Density-matrix bounds for HBSe as the B–Se bond stretches, (8e, 8o)

The model geometry is linear, with these bond lengths in Å: B–Se 1.73; B–H 1.19. From there B–Se is set to r = 1.5, 1.73, 2.1, 2.5, 2.9, 3.5 and 4.3 Å, the pieces moving rigidly. At each point H is the Coulomb Hamiltonian of 8 electrons in the 8 natural orbitals of a ¹A₁ CASSCF/cc-pVDZ solution, with 16 inner orbitals (9 a₁, 1 a₂, 3 b₁, 3 b₂) kept full. This finite model is defined by its integrals in double precision, and its lower bounds say nothing about the continuum.

Orbitals at 1.73 Å (C2v labels; main atomic weights):
1 (a₁): σ(B–H); H 1s 47%, B 2p 31%
2 (a₁): σ(B–Se); Se 4p 63%, B 2s 20%
3 (b₁), 4 (b₂): π(B–Se); Se 4p 73%, B 2p 26%
5 (b₁), 6 (b₂): π*(B–Se); B 2p 67%, Se 4p 26%
7 (a₁): σ*(B–Se, B–H); B 2s 44%, Se 4p 28%
8 (a₁): σ*(B–H); H 1s 41%, B 2p 36%

E(r) is H's lowest singlet eigenvalue, in millihartree (mEh) from −2425.083 hartree. The correlation energy will mean its depth below the restricted Hartree–Fock solution of H that is reached from Φ, the closed-shell determinant of these orbitals with most weight in that state. How do the lower bounds hold up along this path, and do MP2 or coupled cluster fall below them?

Energy bounds are rounded outwards (lower ones down, upper ones up), and MP2, CCSD and CCSD(T) energies towards E. The bounds' gaps, and the percentages that follow, come from the printed numbers.

⟨H⟩ is linear in the one- and two-electron density matrices (the moments), so its minimum under conditions that every state obeys is a lower bound, here certified in interval arithmetic. The minimizing moments are called the optimum. With annihilators a, occupations n = a†a and their total N, ⟨B†B⟩ ≥ 0 for any linear combination B of monomials aa (D), a†a† (Q) or a†a (G). For aaa (T1) or a†aa (T2), the three-electron terms cancel in ⟨B†B + BB†⟩ ≥ 0. The moments are spin-invariant, and obey the sum rules ⟨X(N − 8)⟩ = ⟨XS_z⟩ = 0 for X = 1 or a†a.

Full CI gives the trial state Ψ (¹A₁), which is numerically exact, so the gaps below are the lower bounds' own slack.
r | natural occupations | weight of Φ | correlation energy | E ≤
1.5 Å | 1.98 1.97 1.96 1.96 0.04 0.04 0.02 0.02 | 0.94 | 81.5 | −25.120
1.73 Å | 1.98 1.97 1.95 1.95 0.05 0.05 0.03 0.02 | 0.93 | 89.1 | −90.245
2.1 Å | 1.98 1.94 1.93 1.93 0.08 0.08 0.06 0.02 | 0.89 | 102 | −40.943
2.5 Å | 1.97 1.89 1.89 1.88 0.12 0.11 0.11 0.02 | 0.83 | 106 | 45.58
2.9 Å | 1.97 1.82 1.82 1.76 0.25 0.18 0.18 0.02 | 0.72 | 89.4 | 109.31
3.5 Å | 1.97 1.59 1.59 1.40 0.61 0.40 0.40 0.02 | 0.29 | 76.2 | 151.16
4.3 Å | 2.00 1.97 1.11 1.03 0.97 0.89 0.02 0.01 | 0.23 | 88.1 | 156.207

Lower bounds, with each gap as a share of the correlation energy:
r | DQ | DQG | DQG+T1 | DQG+T1+T2
1.5 Å | −431 (498%) | −35.69 (13%) | −28.18 (3.8%) | −25.440 (0.39%)
1.73 Å | −541 (506%) | −102.50 (14%) | −94.26 (4.5%) | −90.726 (0.54%)
2.1 Å | −623 (571%) | −56.46 (15%) | −47.47 (6.4%) | −42.043 (1.1%)
2.5 Å | −761 (761%) | 25.80 (19%) | 34.54 (10%) | 43.08 (2.4%)
2.9 Å | −920 (1151%) | 84.9 (27%) | 93.44 (18%) | 105.04 (4.8%)
3.5 Å | −1062 (1592%) | 128.6 (30%) | 135.45 (21%) | 145.67 (7.2%)
4.3 Å | −1034 (1351%) | 147.87 (9.5%) | 152.57 (4.1%) | 155.842 (0.41%)
mean seconds | 0.09 | 0.2 | 0.4 | 2.1

Next is the DQG optimum, uncertified. An eigenvalue is the least value of a condition's mean square over B with coefficients of norm 1 (– if above −10⁻⁵). At 2.9 Å, 3.5 Å and 4.3 Å another singlet is so close that the optimum may resemble a mixture of states.
r | DQG gap | largest difference from Ψ's occupations | T1 eigenvalue | T2 eigenvalue | gap closed by T1
1.5 Å | 10.57 | 0.0075 | −0.0099 | −0.014 | 71%
1.73 Å | 12.255 | 0.0095 | −0.011 | −0.015 | 67%
2.1 Å | 15.517 | 0.014 | −0.014 | −0.017 | 58%
2.5 Å | 19.78 | 0.021 | −0.017 | −0.023 | 44%
2.9 Å | 24.41 | 0.032 | −0.026 | −0.044 | 35%
3.5 Å | 22.56 | 0.13 | −0.054 | −0.086 | 30%
4.3 Å | 8.337 | 0.12 | −0.11 | −0.16 | 56%

At 1.73 Å, Ψ has the leading weights |22220000⟩ 0.927, |22111100⟩ 0.014, |22022000⟩ 0.010 (digits are occupations of that point's natural orbitals, in order). The DQG optimum violates T1, for example on orbitals 1 [σ(B–H)], 2 [σ(B–Se)], 7 [σ*(B–Se, B–H)] and 8 [σ*(B–H)]. Take B₁ = a₈↑a₇↑a₂↑ and B₂ = a₈↑a₇↑a₁↑ (braces are anticommutators).
rounded mean of | Ψ | DQG
{B₁†, B₁} = n₂↑n₇↑n₈↑ + (1−n₂↑)(1−n₇↑)(1−n₈↑) = 1 − n₂↑ − n₇↑ − n₈↑ + n₂↑n₇↑ + n₂↑n₈↑ + n₇↑n₈↑ | 0.0044 | 0.0008
{B₂†, B₂} = n₁↑n₇↑n₈↑ + (1−n₁↑)(1−n₇↑)(1−n₈↑) | 0.0010 | −0.0007
{B₁†, B₂} = [n₇↑n₈↑ − (1−n₇↑)(1−n₈↑)]a†₂↑a₁↑ = −(1 − n₇↑ − n₈↑)a†₂↑a₁↑ | 0.0017 | 0.0039
The last column's −0.0007 for B₂ is already impossible, and the cross term makes it worse. For B = B₁ − B₂, ⟨B†B + BB†⟩ = 0.0008 − 0.0007 − 2×0.0039 = −0.0077, against 0.0020 in Ψ. Alone, this 2×2 block gives E ≥ −101.84, closing 5.4% of the gap.

That optimum also violates T2, for example on orbitals 4 [π(B–Se)] and 5, 6 [π*(B–Se)]. Take B₁ = a†₅↓a₆↑a₄↓ and B₂ = a†₅↑a₆↑a₄↑.
rounded mean of | Ψ | DQG
{B₁†, B₁} = n₄↓(1−n₅↓)n₆↑ + (1−n₄↓)n₅↓(1−n₆↑) = n₅↓ − n₄↓n₅↓ + n₄↓n₆↑ − n₅↓n₆↑ | 0.0112 | 0.0044
{B₂†, B₂} = n₄↑(1−n₅↑)n₆↑ + (1−n₄↑)n₅↑(1−n₆↑) | 0.0040 | 0.0001
{B₁†, B₂} = −[n₆↑ + (1−n₆↑)]a†₄↓a†₅↑a₅↓a₄↑ = −a†₄↓a†₅↑a₅↓a₄↑ | −0.0021 | −0.0048
In the last column the cross term's size exceeds the Cauchy–Schwarz limit √(0.0044×0.0001) = 0.0007. For B = B₁ + B₂, ⟨B†B + BB†⟩ = 0.0044 + 0.0001 − 2×0.0048 = −0.0051, against 0.0110 in Ψ. Alone, this 2×2 block gives E ≥ −102.45, closing 0.4% of the gap.

At 2.9 Å, where the DQG gap is largest in mEh, Ψ has the leading weights |22220000⟩ 0.718, |22111010⟩ 0.047, |21211100⟩ 0.047. The DQG optimum violates T1, for example on orbitals 1 [σ(B–H)], 4 [σ(B–Se)], 5 [σ*(B–Se)] and 8 [σ*(B–H)]. Take B₁ = a₈↑a₅↑a₄↑ and B₂ = a₈↑a₅↑a₁↑.
rounded mean of | Ψ | DQG
{B₁†, B₁} = n₄↑n₅↑n₈↑ + (1−n₄↑)(1−n₅↑)(1−n₈↑) = 1 − n₄↑ − n₅↑ − n₈↑ + n₄↑n₅↑ + n₄↑n₈↑ + n₅↑n₈↑ | 0.023 | 0.004
{B₂†, B₂} = n₁↑n₅↑n₈↑ + (1−n₁↑)(1−n₅↑)(1−n₈↑) | 0.004 | −0.002
{B₁†, B₂} = [n₅↑n₈↑ − (1−n₅↑)(1−n₈↑)]a†₄↑a₁↑ = −(1 − n₅↑ − n₈↑)a†₄↑a₁↑ | 0.006 | 0.008
The last column's −0.002 for B₂ is already impossible, and the cross term makes it worse. For B = B₁ − B₂, ⟨B†B + BB†⟩ = 0.004 − 0.002 − 2×0.008 = −0.014, against 0.015 in Ψ. Alone, this 2×2 block gives E ≥ 85.2, closing 1.2% of the gap.

That optimum also violates T2, for example on orbitals 1 [σ(B–H)], 4 [σ(B–Se)] and 8 [σ*(B–H)]. Take B₁ = a†₁↓a₈↓a₁↑ and B₂ = a†₄↓a₈↓a₁↑.
rounded mean of | Ψ | DQG
{B₁†, B₁} = n₁↑(1−n₁↓)n₈↓ + (1−n₁↑)n₁↓(1−n₈↓) = n₁↓ − n₁↑n₁↓ + n₁↑n₈↓ − n₁↓n₈↓ | 0.0044 | 0.0030
{B₂†, B₂} = n₁↑(1−n₄↓)n₈↓ + (1−n₁↑)n₄↓(1−n₈↓) | 0.0044 | −0.0003
{B₁†, B₂} = −[n₁↑n₈↓ − (1−n₁↑)(1−n₈↓)]a†₄↓a₁↓ = (1 − n₁↑ − n₈↓)a†₄↓a₁↓ | −0.0019 | −0.0044
The last column's −0.0003 for B₂ is already impossible, and the cross term makes it worse. For B = B₁ + B₂, ⟨B†B + BB†⟩ = 0.0030 − 0.0003 − 2×0.0044 = −0.0061, against 0.0050 in Ψ. Alone, this 2×2 block gives E ≥ 85.1, closing 0.8% of the gap.

At 4.3 Å, Ψ has the leading weights |22111100⟩ 0.241, |22220000⟩ 0.225, |22202000⟩ 0.203. The DQG optimum violates T2, for example on orbitals 3 [σ(B–Se)], 4 [π(B–Se)] and 5 [π*(B–Se)]. Take B₁ = a†₄↓a₄↑a₃↑ and B₂ = a†₃↓a₅↑a₄↑.
rounded mean of | Ψ | DQG
{B₁†, B₁} = n₃↑n₄↑(1−n₄↓) + (1−n₃↑)(1−n₄↑)n₄↓ = n₄↓ + n₃↑n₄↑ − n₃↑n₄↓ − n₄↑n₄↓ | 0.040 | 0.010
{B₂†, B₂} = (1−n₃↓)n₄↑n₅↑ + n₃↓(1−n₄↑)(1−n₅↑) | 0.001 | −0.003
{B₁†, B₂} = −[n₄↑ + (1−n₄↑)]a†₃↑a†₃↓a₅↑a₄↓ = −a†₃↑a†₃↓a₅↑a₄↓ | 0.000 | −0.049
The last column's −0.003 for B₂ is already impossible, and the cross term makes it worse. For B = B₁ + B₂, ⟨B†B + BB†⟩ = 0.010 − 0.003 − 2×0.049 = −0.091, against 0.041 in Ψ. Alone, this 2×2 block, the better of two tried, gives E ≥ 147.93, closing 0.7% of the gap.

MP2, CCSD (iterated from the CISD amplitudes) and CCSD(T) are floating-point values for the same H, on the restricted Hartree–Fock solution that Φ relaxes to. A – means that the method was not run, the reference being too poor, or did not converge. A ? means that the printed bounds do not decide. Unmarked values lie above E.
r | HOMO–LUMO gap (hartree) | MP2 | CCSD | CCSD(T)
1.5 Å | 0.63 | −14.2 | −24.12 | −24.67
1.73 Å | 0.54 | −78.6 | −88.1 | −89.63
2.1 Å | 0.43 | −23.2 | −34.9 | −39.90
2.5 Å | 0.36 | 90.3 | 54.8 | 47.28
2.9 Å | 0.34 | 166.1 | 115.5 | 111.02
3.5 Å | 0.32 | 202.0 | 154.5 | 151.10 ?
4.3 Å | 0.31 | 220.9 | – | –
None of the values shown falls below a lower bound.

One point's lower bound and another's upper bound enclose E(4.3 Å) − E(1.73 Å), which the trial energies put at 246.452.
conditions | at least | at most | width over that
DQG | 147.87 − (−90.245) = 238.115 | 156.207 − (−102.50) = 258.707 | 8.4%
DQG+T1 | 152.57 − (−90.245) = 242.815 | 156.207 − (−94.26) = 250.467 | 3.1%
DQG+T1+T2 | 155.842 − (−90.245) = 246.087 | 156.207 − (−90.726) = 246.933 | 0.34%
DQG proves that 1.73 Å is the lowest of these points in this orbital space, whereas DQ cannot rule out 1.5 Å, 2.1 Å, 2.5 Å, 2.9 Å, 3.5 Å or 4.3 Å.